Is there a complete gap above band 1 of a hexagonal lattice with plane group p6mm?

An atom in the infinite continuum has H = −∇² + V with

V = 2.5 [cos(2x − y) + cos(x − 2y) + cos(x + y)] + 1.5 [cos 2x + cos 2y + cos(2x − 2y)] − 0.6 [cos(3x − 2y) + cos(3x − y) + cos(2x − 3y) + cos(2x + y) + cos(x − 3y) + cos(x + 2y)].

The coordinates are the phases bᵢ·r of the cell's reciprocal basis, so ∇² = ∂x² + ∂x∂y + ∂y², with energies in units of ħ²b₁²/2m. Reciprocal vectors G = (h, j) have integer entries, and |G|² = h² + hj + j². Bound Δ = min E₂(k) − max E₁(k), over the whole Brillouin zone of the primitive cell.

Bounds are rounded outwards (lower ones down, upper ones up), and squared distances are rounded up. Percentages and bounds on Δ come from the printed numbers, unless marked “before rounding” or “by slope”.

Term by term V ≥ −(2.5×3 + 1.5×3 + 0.6×6) = −15.6, and subdividing the cell proves V ≥ v = −5.83. Treated as separate oscillators (uncertified), the wells give no gap above band 1, to the digits shown.

well at (in units of π) | per primitive cell | V | curvatures κ | quanta √(2κ) | lowest level
(0.37, 0.74) | 6 | −5.82 | 5.92, 19.5 | 3.44, 6.24 | −0.98

Symmetry and time reversal leave 1/12 of the zone, a triangle with corners Γ = (0, 0), M = (1/2, 0) and K = (1/3, 1/3), where |k|² ≤ 1/3. Plane waves up to a cutoff give upper bounds. On the rest H(k) ≥ d(G) = (|G| − |k|max)² − 5.83. If every d exceeds −1.9, subtracting Σ V|G⟩⟨G|V/(d + 1.9) over them (Schur) gives a lower matrix, whose levels below −1.9 are lower bounds at every k. Where a coarse search puts the edges, the two matrices give:

G² up to | waves | least d | E₁ at K | E₂ at M
3 | 13 | (√4 − 0.577)² − 5.83 ≈ −3.8 | ≤ −1.256, no lower bound | ≤ −1.180, no lower bound
4 | 19 | (√7 − 0.577)² − 5.83 ≈ −1.6 | [−25.619, −1.869] | [−22.860, −1.413]
13 | 55 | (√16 − 0.577)² − 5.83 ≈ 5.9 | [−2.291, −2.247] | [−2.146, −2.058]
27 | 97 | (√28 − 0.577)² − 5.83 ≈ 16.4 | [−2.2696, −2.2661] | [−2.1055, −2.1024]
49 | 187 | (√52 − 0.577)² − 5.83 ≈ 38.2 | [−2.268544, −2.268535] | [−2.104512, −2.104505]

With 187 waves, the symmetry points and corners show that Δ ≤ −2.104 + 2.269 = 0.165:

k | levels for V = 0 | E₁ | E₂
Γ | 0, 1 (×6) | [−2.319, −2.318] | [−2.039, −2.038]
M | 1/4 (×2) | [−2.275, −2.274] | [−2.105, −2.104]
K | 1/3 (×3) | [−2.269, −2.268] | [−2.087, −2.086]

In between, use that H(k) − |k|² is affine in k. Cut the domain into six cells and freeze the lowest state of each centre. Its energy is at least E₁ and convex in k, so the corners prove E₁ ≤ −2.236:

corners | top Ritz value there
Γ, (1/4, 0), (1/6, 1/6) | −2.297, −2.292, −2.281
(1/6, 1/6), (1/3, 1/12), (1/4, 1/4) | −2.287, −2.276, −2.268
(1/4, 0), M, (1/6, 1/6) | −2.290, −2.236, −2.280
(1/4, 1/4), (1/3, 1/12), K | −2.273, −2.265, −2.247
(1/3, 1/12), (5/12, 1/6), K | −2.262, −2.268, −2.249
(1/3, 1/12), M, (5/12, 1/6) | −2.271, −2.267, −2.264

For E₂, cut the domain afresh, and in each cell add to the lower matrix a large multiple of the projector on the centre's lowest state. That has rank one, so the least eigenvalue μ is still at most E₂. For any point c, μ − |k − c|² is concave in k, so its least value at the corners bounds the whole cell. With rounded entries this gives E₂ ≥ −2.125:

corners | μ there | c | squared distance to c | least difference
Γ, (1/4, 0), (1/6, 1/6) | −2.048, −2.072, −2.080 | (0.12, 0.12) | 0.044, 0.016, 0.007 | −2.092
(1/6, 1/6), (1/3, 1/12), K | −2.085, −2.093, −2.111 | (0.28, 0.27) | 0.036, 0.028, 0.011 | −2.122
(1/4, 0), (1/3, 1/12), (1/6, 1/6) | −2.070, −2.097, −2.074 | (1/3, 1/12) | 0.021, 0, 0.021 | −2.097
(1/4, 0), M, (1/3, 1/12) | −2.080, −2.120, −2.093 | (0.46, 0) | 0.045, 0.002, 0.013 | −2.125
(1/3, 1/12), (5/12, 1/6), K | −2.102, −2.102, −2.099 | (0.33, 0.2) | 0.014, 0.006, 0.019 | −2.118
(1/3, 1/12), M, (5/12, 1/6) | −2.100, −2.107, −2.102 | (0.44, 0.06) | 0.010, 0.004, 0.010 | −2.112

Conversely, E₁ ≥ −2.268544 at K and E₂ ≤ −2.104505 at M, so Δ ≤ 0.164039. The slack is the distance to that, as a share of its size. Now bisect the worst cell repeatedly, each half keeping its parent's bound if that is better. Here the corner values and distances aren't rounded. For comparison, the last column uses only that √(E + 5.83) has slope at most 1 in k, with at least as many cells.

cells | max E₁ ≤ | min E₂ ≥ | Δ ≥ | slack | time | Δ ≥, by slope
1 + 1 | −2.192 | −2.194 | −0.002 | 101% | 27 ms | −2.448
6 + 6 | −2.236 | −2.122 | 0.114 | 31% | 0.2 s | −1.093
24 + 24 | −2.2676 | −2.1049 | 0.1627 | 0.82% | 0.8 s | −0.422
100 + 100 | −2.268535 | −2.104512 | 0.164023 | 0.0098% | 3.6 s | −0.113

So 0.164023 ≤ Δ ≤ 0.164039, and the gap is complete. Before rounding, the cutoff's uncertainty in the two levels behind the upper bound makes up nearly all of this interval. Discarding the cells whose bounds rule them out puts the maximum within 0.066 of K and the minimum within 0.0091 of M, up to symmetry, so the gap is indirect.

The same proof at other depths gives:

V scaled by | max E₁ | min E₂ | Δ
0.25 | [0.015, 0.016] | [0.017, 0.018] | [0.001, 0.003]
0.5 | [−0.630, −0.629] | [−0.540, −0.539] | [0.089, 0.091]
0.75 | [−1.411, −1.410] | [−1.272, −1.271] | [0.138, 0.140]
1 | [−2.268544, −2.268535] | [−2.104512, −2.104505] | [0.164023, 0.164039]